The vertical singlet–triplet gap of HAsS, by partitioning

HAsS lies in the yz plane, with z pointing from As to S and H on the +y side. It has As–H = 1.56 Å, As–S = 2.06 Å and ∠HAsS = 101°. Ĥ is the Coulomb Hamiltonian of 12 electrons (38 more are frozen) in 9 orbitals: 15a′² 16a′² 17a′² 18a′² 6a″² 19a′² of Hartree–Fock (RHF) in cc-pVDZ, and the 3 virtual combinations closest to the STO-3G space. Its rounded integrals define a finite-basis problem, not the continuum one. Energies are in mEh, with totals counted from E(RHF) = −2632.268 Eh. The Fock levels are 15a′ −971 (62% on S), 16a′ −737 (51% on As), 17a′ −506 (42% on As), 18a′ −431, 6a″ −386 (63% on S), 19a′ −345 (72% on S), 7a″ 44 (63% on As), 20a′ 297 (56% on As) and 21a′ 339 (49% on As). Percentages are uncertified weights of orbitals on atoms and, below, of vectors in excitations i → a of the RHF determinant (only the largest are listed). The active orbitals are then relaxed to minimize the mean energy of the two states below (CASSCF), and keep their names.

Bound G = E(triplet) − E(singlet) between the lowest states of each spin in these orbitals (labels in Cs), from growing sets of perturbatively selected configurations. Bounds are rounded outwards. Widths are taken from the printed bounds; other table entries, intermediate steps and diagnostics use unrounded values.

As an exception, the bounds on G come from the printed bounds on the two energies. The Ritz bound U is rounded up.

Each set starts from the heaviest configuration in its spin's lowest state, as found by an untimed diagonalization. The kept configurations give a Ritz bound U, with residual r. Replacing Ĥ's block among the others by anything smaller gives a lower bound, as a small Schur complement. Two choices are a flat floor q, and a scaled diagonal U + κ(D − U), with D each configuration's mean energy. The best q and κ are found from that whole block, and proved by Cholesky factorizations. For small r, the scaled bound is usually about U − e₂/κ, where e₂ = Σr²/(D − U) is the second-order correction.

The singlet (1316 ¹A′ states) starts from RHF's occupations. Its largest second-order terms are 26.7 (6a″² → 7a″²), 11.2 (18a′ 6a″ → 7a″ 20a′) and 7.57 (17a′ 6a″ → 7a″ 20a′). With a residual norm of 273.71 and q = 97, the flat bound is 50.29 − √(46.71² + 273.71²) ≈ −227.4.
kept | ms | U | ‖r‖ | q | flat bound | e₂ | κ | scaled bound | state that limits κ
1 | 2300 | 3.6 | 274 | 97 | −227.4 | 102 | 0.31 | −171.1 | 70% 19a′² → 7a″²
6 | 2500 | −29.4 | 221 | 97 | −197.2 | 47.7 | 0.37 | −129.2 | 68% 19a′² → 7a″²
25 | 2000 | −52.4 | 167 | 196 | −144.9 | 21.4 | 0.50 | −94.4 | 41% 18a′ 19a′ → 7a″²
87 | 2300 | −70.3 | 87.9 | 280 | −107.7 | 4.74 | 0.56 | −80.1 | 36% 17a′ 19a′ → 7a″²
242 | 2000 | −74.0 | 48.3 | 315 | −113.3 | 1.17 | 0.61 | −76.2 | 23% 18a′ 19a′² → 7a″² 21a′
592 | 2900 | −75.04 | 19.5 | 491 | −75.80 | 0.165 | 0.71 | −75.29 | 9.6% 15a′ 18a′ 19a′² → 7a″² 20a′ 21a′
With 242 kept, the scaled bound is 0.98 under the uncertified −75.221, and the flat one 38. Plain U − e₂ is no bound: with 25 kept it gives −73.8, above that −75.221.

The triplet (1722 ³A″ states) starts from 19a′ → 7a″. Its largest second-order terms are 11.9 (6a″ 19a′ → 7a″²), 6.47 (17a′ 18a′ → 7a″ 20a′) and 6.43 (18a′ 6a″ → 7a″²). With a residual norm of 260.92 and q = 50, the flat bound is 45.65 − √(4.35² + 260.92²) ≈ −215.4.
kept | ms | U | ‖r‖ | q | flat bound | e₂ | κ | scaled bound | state that limits κ
1 | 5700 | 41.4 | 261 | 50 | −215.4 | 99.1 | 0.07 | −190.6 | 87% 18a′ → 7a″
7 | 3600 | 18.9 | 221 | 58 | −197.9 | 51.4 | 0.24 | −123.2 | 89% 18a′ → 7a″
30 | 3000 | 0.3 | 180 | 269 | −92.1 | 28.4 | 0.52 | −51.4 | 31% 19a′² → 7a″ 20a′
105 | 3400 | −18.9 | 119 | 271 | −74.6 | 9.86 | 0.58 | −37.3 | 28% 6a″ 19a′² → 7a″² 21a′
305 | 2800 | −27.3 | 58.7 | 290 | −45.9 | 1.97 | 0.63 | −30.8 | 36% 6a″² → 7a″ 20a′
775 | 4900 | −29.09 | 23.8 | 534 | −30.23 | 0.254 | 0.67 | −29.50 | 13% 18a′ 6a″² → 7a″ 20a′ 21a′
With 305 kept, the scaled bound is 1.4 under the uncertified −29.355, and the flat one 17. Plain U − e₂ is no bound: with 30 kept it gives −28.1, above that −29.355. Ignoring the signs outside the kept 305, as Gershgorin's discs do, would cut κ from 0.63 to −0.88.

Factorizations show that no other symmetry of either spin in this space falls below its bound. Row by row, with the better lower bound, G lies in [−194.2, 212.5], [−93.8, 148.1], [1.0, 94.7], [33.0, 61.2], [43.2, 48.9] and [45.54, 46.20]. The last is [1.239, 1.258] eV, with a width of 1.4% of the uncertified |G| = 45.87 mEh. In this space the singlet is lower, as row 3 is the first to show.

Varying ∠HAsS, with new orbitals and about 45% kept:
∠HAsS | singlet | energy | triplet | energy | G
90° | ¹A′, 90% RHF's occupations | [−70.66, −70.43] | ³A″, 90% 19a′ → 7a″ | [−28.66, −28.29] | [41.77, 42.37]
101° | ¹A′, 90% RHF's occupations | [−75.29, −75.04] | ³A″, 90% 19a′ → 7a″ | [−29.50, −29.09] | [45.54, 46.20]
110° | ¹A′, 90% RHF's occupations | [−73.10, −72.83] | ³A″, 91% 19a′ → 7a″ | [−27.68, −27.31] | [45.15, 45.79]
130° | ¹A′, 89% RHF's occupations | [−51.57, −51.24] | ³A″, 92% 19a′ → 7a″ | [−17.96, −17.47] | [33.28, 34.10]
150° | ¹A′, 87% RHF's occupations | [−10.90, −10.51] | ³A″, 91% 19a′ → 7a″ | [−0.92, −0.39] | [9.59, 10.51]
170° | ¹A′, 78% RHF's occupations | [43.39, 43.91] | ³A″, 87% 19a′ → 7a″ | [24.32, 24.91] | [−19.59, −18.48]

So G has opposite signs at 150° and 170°.